Two proposed lower bounds for three attracting masses, 1, 5 and 7

In the 3D continuum (ħ = 1), three particles with masses 1, 5 and 7 have
H = p₁²/2 + p₂²/10 + p₃²/14 − 1/r₁₂ − 2/r₁₃ − 2/r₂₃.
E is the bottom of the spectrum at zero total momentum.
Test these claims.
(a) With reduced masses 5/6, 7/8 and 35/12, no pair can lie below its own ground state, so E ≥ −5/12 − 7/4 − 35/6.
(b) Replace each −g/r by its tangent in r², −3g/(2d) + gr²/(2d³), with g/d³ = 0.6mᵢmⱼ. All six modes then have frequency √7.8, so E ≥ 3√7.8 − 1.5·(3^(1/3) + 16.8^(1/3) + 84^(1/3)).

Final and intermediate bounds are rounded outwards (lower ones down, upper ones up) unless marked otherwise, with their coefficients rounded in the safe direction. The gap comes from the printed bounds.

1. A trial state. Any state's mean energy bounds E from above. Put r₁₂ = x + y, r₁₃ = x + z, r₂₃ = y + z, with volume r₁₂r₁₃r₂₃ dx dy dz. For the weight exp(−αx − βy − γz), let Π = αβγ. In units of 1/Π³, the overlap (the integral of 1) is 2(α + β + γ)(αβ + αγ + βγ) − 4Π, and the integral of 1/r₁₂ is 2α²β² + (α + β + γ)Π. By parts, ψ = e^(−F) has ⟨p²⟩ = ⟨∇²F⟩/2. Take ψ = exp(−r₁₂/2 − r₁₃ − 7r₂₃/2).
ψ² has (α, β, γ) = (3, 8, 9), Π = 216 and overlap 2·20·123 − 4·216 = 4056. 1/r₁₂ gives 2·24² + 4320 = 5472, 1/r₁₃ gives 2·27² + 4320 = 5778 and 1/r₂₃ gives 2·72² + 4320 = 14688.
Then p₁² gives (1/2)·5472 + 5778 = 8514, p₂² gives (1/2)·5472 + (7/2)·14688 = 54144 and p₃² gives 5778 + (7/2)·14688 = 57186. The kinetic energy is (1/2)·8514 + 0.1·54144 + (1/14)·57186 = 481464/35 and the net attraction is 5472 + 2·5778 + 2·14688 = 46404.
Multiplying the exponents by λ gives ⟨H⟩ ≤ 3.392λ² − 11.44λ. At λ ≈ 1.686, E ≤ −11.44²/(4·3.392) ≤ −9.64.

2. A bound that holds. Each of these momenta is conjugate to its pair's separation, and is squared using p₁ + p₂ + p₃ = 0:
k₁₂ = 0.9p₁ − p₂/10, k₁₂² = 0.9p₁² + p₂²/10 − 0.09p₃²
k₁₃ = 0.9p₁ − p₃/10, k₁₃² = 0.9p₁² − 0.09p₂² + p₃²/10
k₂₃ = 0.7p₂ − 0.3p₃, k₂₃² = −0.21p₁² + 0.7p₂² + 0.3p₃²
The kinetic energy is at least 0.198k₁₂² + 0.396k₁₃² + 0.165k₂₃², term by term:
p₁²: 0.9·0.198 + 0.9·0.396 − 0.21·0.165 ≤ 1/2
p₂²: 0.1·0.198 − 0.09·0.396 + 0.7·0.165 ≤ 0.1
p₃²: −0.09·0.198 + 0.1·0.396 + 0.3·0.165 ≤ 1/14
As ak² − g/r ≥ −g²/(4a), E ≥ −(1/0.198 + 4/0.396 + 4/0.165)/4 = −325/33 ≥ −9.85.

3. The claims.
(a) comes to −8, and is false: the trial state lies at least 1.64 below it. At zero total momentum the pairs' kinetic energies add up to the total only with the weights (mᵢ + mⱼ)/13, which are 6/13, 8/13 and 12/13.
(b) comes to −4.20 (rounded down), and is false: the trial state lies at least 5.44 below it. −1/r is concave in r², so its tangents lie above it, and the number is an upper bound.

Result: −9.85 ≤ E ≤ −9.64. The gap is 2.2% of the trial state's total binding, 9.64.